Confining the equilibrium size of ¹Σ⁺ in two electrons on charges 1/2, 1/2, 1/3 and 1/2 (line)

Two electrons move in the continuum around fixed point charges: X(1), X(2), X(3) and X(4) lie on a line in that order, with spacing R. In atomic units Ĥ = h₁ + h₂ + 1/r₁₂ + C/R, with h = −∇²/2 − (1/2)/r_X(1) − (1/2)/r_X(2) − (1/3)/r_X(3) − (1/2)/r_X(4). Here C/R is the centres' exact repulsion, so C is 2·(1/6)/1 + (1/4)/1 + (1/6)/2 + (1/4)/2 + (1/4)/3 = 0.875. The point group is C∞v, of whose rotations about the z axis only multiples of 45° are used to sort the states. E(R) is the lowest level in ¹Σ⁺ (totally symmetric). Where is its minimum, with the shape held fixed?

Bounds are rounded outwards (lower ones down, upper ones up), and each chord's constant term comes from its rounded slope. Gaps and percentages come from the printed numbers, and the gaps are rounded up.

At each size, h is replaced by certified lower bounds on its levels, and 1/r₁₂ by the smaller (Q r₁₂ Q)⁻¹ on a set Q of orbital pairs. That is Bazley's lower bound on E, and it also gives a ρ below the next level. A normalized ψ of K correlated Gaussians gives the upper bound λ, with residual r = (Ĥ − λ)ψ. For a shift c that makes Ĥ + c positive, (Ĥ − E)(Ĥ − ρ)/(Ĥ + c) ≥ 0. This weighted form of Temple's inequality puts E within the gap μ(ρ + c)/(ρ − λ) of λ, for a certified μ ≥ ⟨r|(Ĥ + c)⁻¹|r⟩, rounded up far enough to cover the rounding of λ. An uncertified scan with a small basis locates the well and guides the choice of sizes. At R = 1.62, where ρ = −0.291 and c = 1.57:

K | λ | weighted gap
8 | −0.458 | 0.0171·1.279/0.167 ≤ 0.131
16 | −0.4646 | 0.00478·1.279/0.1736 ≤ 0.0353
32 | −0.46629 | 0.00105·1.279/0.17529 ≤ 0.00767
64 | −0.46666 | 0.000157·1.279/0.17566 ≤ 0.00115
128 | −0.466716 | 1.76×10⁻⁵·1.279/0.175716 ≤ 0.000129
256 | −0.4667220 | 1.84×10⁻⁶·1.279/0.1757220 ≤ 0.0000134

The well's lowest upper bound is U = −0.4667220, at R = 1.62. Other sizes, each with its own c, can do with fewer Gaussians where they lie well above that:

R | Bazley | ρ | K | λ | weighted gap | best lower bound L | seconds
0.5 | 0.0275 | 0.399 | 8 | 0.054 | 0.0141·2.789/0.345 ≤ 0.114 | 0.0275 | 10
1.1 | −0.4441 | −0.200 | 64 | −0.432816 | 0.000122·1.615/0.232816 ≤ 0.000847 | −0.433663 | 14
1.45 | −0.4724 | −0.273 | 128 | −0.464439 | 1.42×10⁻⁵·1.374/0.191439 ≤ 0.000102 | −0.464541 | 25
1.565 | −0.4745 | −0.286 | 256 | −0.4665205 | 1.87×10⁻⁶·1.305/0.1805205 ≤ 0.0000136 | −0.4665341 | 58
1.6 | −0.4743 | −0.290 | 256 | −0.4666991 | 1.72×10⁻⁶·1.294/0.1766991 ≤ 0.0000126 | −0.4667117 | 60
1.62 | −0.4742 | −0.291 | 256 | −0.4667220 | 1.84×10⁻⁶·1.279/0.1757220 ≤ 0.0000134 | −0.4667354 | 58
1.637 | −0.4739 | −0.293 | 256 | −0.4666995 | 1.68×10⁻⁶·1.283/0.1736995 ≤ 0.0000125 | −0.4667120 | 60
1.67 | −0.4735 | −0.296 | 256 | −0.4665535 | 1.76×10⁻⁶·1.271/0.1705535 ≤ 0.0000132 | −0.4665667 | 57
1.8 | −0.4711 | −0.303 | 128 | −0.464877 | 1.81×10⁻⁵·1.201/0.161877 ≤ 0.000135 | −0.465012 | 21
2.3 | −0.4534 | −0.326 | 64 | −0.44972 | 0.000197·1.044/0.12372 ≤ 0.00167 | −0.45139 | 14
4.5 | −0.3766 | −0.330 | 8 | −0.3693 | 0.0129·0.676/0.0393 ≤ 0.2219 | −0.3766 | 11
9.5 | −0.3031 | −0.288 | 8 | −0.2985 | 0.00651·0.7/0.0105 ≤ 0.4340 | −0.3031 | 9.7
20 | −0.2731 | −0.270 | 8 | −0.27213 | 0.00166·0.747/0.00213 ≤ 0.58217 | −0.2731 | 23

Scaling lengths by R turns R²Ĥ into a kinetic energy plus R times a fixed potential, so R²E is concave and lies above its chords. Between sizes a and b, R²(E − U) is therefore at least its own chord less |U|(R − a)(b − R). Give each size with L > U the reach w = R√((L − U)/|U|), rounded down. By Cauchy–Schwarz, E stays above U between two sizes whose reaches add up to more than the step between them:

R | L − U | w | w + next w, against the step
0.5 | 0.4942220 | 0.514 | 0.806 > 0.6
1.1 | 0.0330590 | 0.292 | 0.3911 > 0.35
1.45 | 0.0021810 | 0.0991 | 0.1305 > 0.115
1.565 | 0.0001879 | 0.0314 | 0.03891 > 0.035
1.6 | 0.0000103 | 0.00751 | —
1.62 | −0.0000134 | no reach | —
1.637 | 0.0000100 | 0.00757 | 0.03797 > 0.033
1.67 | 0.0001553 | 0.0304 | 0.1384 > 0.13
1.8 | 0.0017100 | 0.108 | 0.524 > 0.5
2.3 | 0.0153320 | 0.416 | 2.386 > 2.2
4.5 | 0.0901220 | 1.97 | 7.59 > 5
9.5 | 0.1636220 | 5.62 | 18.42 > 10.5
20 | 0.1936220 | 12.8 | —

For small R, uniting the centres and dropping the electrons' repulsion (1s², charge 11/6) gives E ≥ −121/36 + 0.875/R, which is at least −0.45 up to R = 0.3. Its reach there is 0.0567, and 0.5707 > 0.2 joins it to R = 0.5. For large R, the lowest level of h is above −0.1793 at R = 20 and never falls on stretching (Lieb and Simon), so from there on E ≥ −0.3586 > U. Over all R, then, E is lowest between R = 1.6 and 1.637 (±1.1%). The chords there, rounded down to R²E ≥ 1.2146926 − 1.5059216R and 1.2317787 − 1.5164686R, keep E above −0.466744 and −0.466740, so that minimum is in [−0.466744, −0.4667220]. The minimum is between 0.2167220 and 0.216744 below separated centres with one 1s electron on a charge 1/2 and one 1s electron on another charge 1/2 (−1/8 − 1/8 = −0.25), a depth known to ±0.0051%. Other ways of breaking up, or of changing shape, may lie lower. Bazley's bounds alone first exceed U at R = 1.1 and 2.3, going outwards.